Barta bounds for the 6fφ level of NaF¹⁹⁺ at R = 0.6

An electron in ℝ³ has H = −½Δ − 11/r_A − 9/r_B in atomic units, with A and B fixed 0.6 apart. With ξ = (r_A+r_B)/0.6 and η = (r_B−r_A)/0.6, 6fφ is ρ³e^(3iφ)f(ξ)g(η), in cylindrical ρ and φ, where f has 2 nodes and g has no node. We enclose its energy E without any integral.

Bounds are rounded outwards (lower ones down, upper ones up). Gaps come from the printed bounds.

For E = −(50/9)p², 2r_Ar_B(H−E) acts on fg as the sum of
X = −(ξ²−1)∂² − 8ξ∂ + p²(ξ²−1) − 12ξ and Y = −(1−η²)∂² + 8η∂ + p²(1−η²) − 1.2η.
X's third eigenvalue α and Y's lowest β grow with p and cancel at 6fφ, so α + β ≥ 0 at some p proves E ≥ −(50/9)p². Barta's inequality, applied between the nodes, keeps them within the ranges of Xf/f and Yg/g for trial functions with the right numbers of nodes. These ratios have poles unless Xf and Yg vanish at the nodes.

From below, take p = 0.968, t = (ξ−1)/(ξ+1) in [0,1), and f = (ξ+1)^(2.199) e^(−0.968ξ)h(t). Then Xf/f has the term (1.936×6.199 − 12)ξ ≥ 0.001264, and the rest is −13.0533 − 11.4326t − [t(1−t)²h″ + (4 − 1.474t − 6.398t²)h′]/h. Put h = (t−0.5568)(t−0.7376)exp(∫v dt) with v = ℓ + (t−0.5568)(t−0.7376)(0.003), where ℓ ≈ 0.0729 − 0.0150t has the least degree that makes Xf vanish at 0.5568 and 0.7376. That makes the rest
−0.7428 − 0.0284t + 0.0043t² − 0.0056t³ + 0.0057t⁴ − 0.0010t⁵ + 0.0001t⁶ − (9×10⁻⁶)t⁷,
which runs from −0.7428 at t = 0 to −0.7678 at 1. Adding the ξ term's 0.001264, α ≥ −0.767.
Put g = exp(∫v dη) with v = 0.153 + 0.104η. Then Yg/g = 0.9370 − 1.2η − 0.9370η² − (1−η²)(0.1274 + 0.0318η + 0.0108η²) + 8η(0.153 + 0.104η)
= 0.8096 − 0.0078η + 0.0116η² + 0.0318η³ + 0.0108η⁴,
whose turning and end values are 0.8080 at η = −1, 0.8131 at −0.52, 0.8088 at 0.19 and 0.8560 at 1. So β ≥ 0.808, α + β ≥ 0.041, and E ≥ −(50/9)(0.968)² ≥ −5.206. Here and below, coefficients are shown rounded, but each step and value uses the exact ones.

From above, take p = 0.966, and f = (ξ+1)^(2.211) e^(−0.966ξ)h(t). Then Xf/f has the term (1.932×6.211 − 12)ξ ≤ −0.000348, and the rest is −13.1157 − 11.5215t − [t(1−t)²h″ + (4 − 1.442t − 6.422t²)h′]/h. Put h = (t−0.5583)(t−0.7385)exp(∫v dt) with v = ℓ + (t−0.5583)(t−0.7385)(0.003), where ℓ ≈ 0.0850 − 0.0229t has the least degree that makes Xf vanish at 0.5583 and 0.7385. That makes the rest
−0.8795 + 0.0528t − 0.0288t² − 0.0235t³ + 0.0085t⁴ − 0.0016t⁵ + 0.0002t⁶ − (9×10⁻⁶)t⁷,
whose turning and end values are −0.8795 at t = 0, −0.8623 at 0.59 and −0.8719 at 1. Adding the ξ term's −0.000348, α ≤ −0.862.
Put g = exp(∫v dη) with v = 0.153 + 0.099η. Then Yg/g = 0.9332 − 1.2η − 0.9332η² − (1−η²)(0.1224 + 0.0303η + 0.0098η²) + 8η(0.153 + 0.099η)
= 0.8107 − 0.0063η − 0.0285η² + 0.0303η³ + 0.0098η⁴,
whose turning and end values are 0.7680 at η = −1, 0.8111 at −0.10, 0.8045 at 0.59 and 0.8160 at 1. So β ≤ 0.816, α + β ≤ −0.046, and E ≤ −(50/9)(0.966)² ≤ −5.184.

At p = 0.968, α's floor −0.767 becomes −2.76 with the node 0.5568 at 0.5468, −15.14 with the node 0.5568 at 0.5668, −27.84 with the node 0.7376 at 0.7276, −5.41 with the node 0.7376 at 0.7476 and −0.768 without the coefficient 0.003. At p = 0.968, β's floor 0.808 becomes −0.37 without the coefficient 0.153 and −0.03 without the coefficient 0.104. Without (ξ+1)^(2.199), Xf/f would fall like −4.256ξ and give no bound.

Tuning p, the nodes and the polynomials in the two exponents, of the listed degrees in t and η, gives these bounds on E. It starts from a fit to the finite-difference results below. The slack is how far the floors lie under α and β at the true p.
degrees | lower | upper | gap/(−E) | slack under α, β | time
2, 0 | −5.60 | −5.10 | 9.6% | 0.0004, 2 | 80 ms
2, 1 | −5.35 | −5.17 | 3.5% | 0.0004, 0.8 | 0.1 s
3, 2 | −5.1953 | −5.1940 | 0.025% | 5×10⁻⁶, 0.003 | 90 ms
3, 3 | −5.19481 | −5.19463 | 0.0035% | 5×10⁻⁶, 0.0002 | 80 ms
4, 4 | −5.1947787 | −5.1947735 | 0.00010% | <10⁻⁶, 1×10⁻⁵ | 0.1 s

Finite differences, uncertified, give E ≈ −5.19478 and α = −β ≈ −0.8096, with f vanishing at t ≈ 0.558 and 0.738. At degree 2, the best Yg/g touches its floor at −1.00 (weight 0.10) and 0.15 (weight 0.90), the weights being the Lagrange multipliers of the search for the highest floor. As a distribution these have ⟨η⟩ = 0.04 and ⟨η²⟩ = 0.12, against the true 0.03 and 0.11.